A nonomino in the magnetic field B = 2

· · ■ ·
■ ■ ■ ·
■ ■ ■ ■
■ · · ·

These unit squares have the origin at the picture's lower left corner. Bound the lowest eigenvalue λ₁ of the continuum (−i∇ − A)², with curl A = B and hard walls.

Bounds, including that on |A|, are rounded outwards (lower ones down, upper ones up). Percentages come from the printed bounds.

The flux is 2×9/2π = 2.86 quanta. Take A = B(0.1x − 0.6y + 1, 0.4x − 0.1y − 0.6).

hull corner | A/B | squared
(0, 3) | (−0.8, −0.9) | 1.45
(0, 0) | (1, −0.6) | 1.36
(1, 0) | (1.1, −0.2) | 1.25
(4, 1) | (0.8, 0.9) | 1.45
(4, 2) | (0.2, 0.8) | 0.68
(3, 4) | (−1.1, 0.2) | 1.25
(2, 4) | (−1.2, −0.2) | 1.48

So |A| ≤ 1.22B, and by the triangle inequality no √λₙ moves faster than 1.22 per unit of B. If the bound so carried for level n exceeds Ritz value n − 1, Lehmann–Goerisch restores tight lower bounds below n. Each step thus spends at least one level. At B = 0, where Lehmann–Goerisch starts the chain from Liu's bound on a higher level, 3.3472 ≤ λ₁ ≤ 3.3475. Each row carries one bound to the next field, checks it against the Ritz value below it, and encloses λ₁ there.

at the old B | new B | carried bound | Ritz | λ₁
λ₂₁ ≥ 40.80 | 0.08 | (√40.80 − 0.0976)² ≥ 39.56 | λ₂₀ ≤ 38.82 | 3.347 to 3.349
λ₂₀ ≥ 38.43 | 0.14 | (√38.43 − 0.0732)² ≥ 37.52 | λ₁₉ ≤ 36.50 | 3.349 to 3.350
λ₁₉ ≥ 36.23 | 0.16 | (√36.23 − 0.0244)² ≥ 35.93 | λ₁₈ ≤ 35.35 | 3.349 to 3.350
λ₁₈ ≥ 34.98 | 0.24 | (√34.98 − 0.0976)² ≥ 33.83 | λ₁₇ ≤ 33.35 | 3.352 to 3.353
λ₁₆ ≥ 32.53 | 0.44 | (√32.53 − 0.244)² ≥ 29.80 | λ₁₅ ≤ 29.30 | 3.365 to 3.366
λ₁₅ ≥ 29.10 | 0.56 | (√29.10 − 0.1464)² ≥ 27.54 | λ₁₄ ≤ 27.35 | 3.376 to 3.377
λ₁₄ ≥ 27.09 | 0.7 | (√27.09 − 0.1708)² ≥ 25.34 | λ₁₃ ≤ 25.02 | 3.393 to 3.394
λ₁₃ ≥ 24.89 | 0.72 | (√24.89 − 0.0244)² ≥ 24.64 | λ₁₂ ≤ 24.28 | 3.395 to 3.397
λ₁₂ ≥ 24.15 | 0.84 | (√24.15 − 0.1464)² ≥ 22.73 | λ₁₁ ≤ 22.56 | 3.413 to 3.414
λ₁₁ ≥ 22.33 | 0.96 | (√22.33 − 0.1464)² ≥ 20.96 | λ₁₀ ≤ 20.81 | 3.433 to 3.434
λ₁₀ ≥ 20.75 | 1.16 | (√20.75 − 0.244)² ≥ 18.58 | λ₉ ≤ 18.43 | 3.473 to 3.474
λ₉ ≥ 18.37 | 1.3 | (√18.37 − 0.1708)² ≥ 16.93 | λ₈ ≤ 16.75 | 3.505 to 3.506
λ₈ ≥ 16.71 | 1.48 | (√16.71 − 0.2196)² ≥ 14.96 | λ₇ ≤ 14.78 | 3.551 to 3.552
λ₇ ≥ 14.73 | 1.54 | (√14.73 − 0.0732)² ≥ 14.17 | λ₆ ≤ 14.03 | 3.568 to 3.569
λ₆ ≥ 13.98 | 1.74 | (√13.98 − 0.244)² ≥ 12.21 | λ₅ ≤ 11.99 | 3.628 to 3.629
λ₅ ≥ 11.93 | 1.9 | (√11.93 − 0.1952)² ≥ 10.61 | λ₄ ≤ 10.48 | 3.681 to 3.682
λ₄ ≥ 10.39 | 2 | (√10.39 − 0.122)² ≥ 9.618 | λ₃ ≤ 9.286 | 3.71710 to 3.71748

After 17 steps with 1281 quintic functions (7.5 s), 3.71710 ≤ λ₁ ≤ 3.71748, a width of 0.10% of the magnetic shift, which is about 3.71748 − 3.3472 = 0.37028. Also 6.007 ≤ λ₂ ≤ 6.010 and 9.255 ≤ λ₃ ≤ 9.286. The Landau bound λ₁ ≥ B reaches 54% of λ₁, and the diamagnetic bound, which is the field-free 3.3472, reaches 90%. Uncertified, the field-free state has the position covariance C ≈ [0.341, 0.019; 0.019, 0.149], so its shift B² det C/tr C ≈ 0.412 in the best linear gauge is 1.11 times the true one.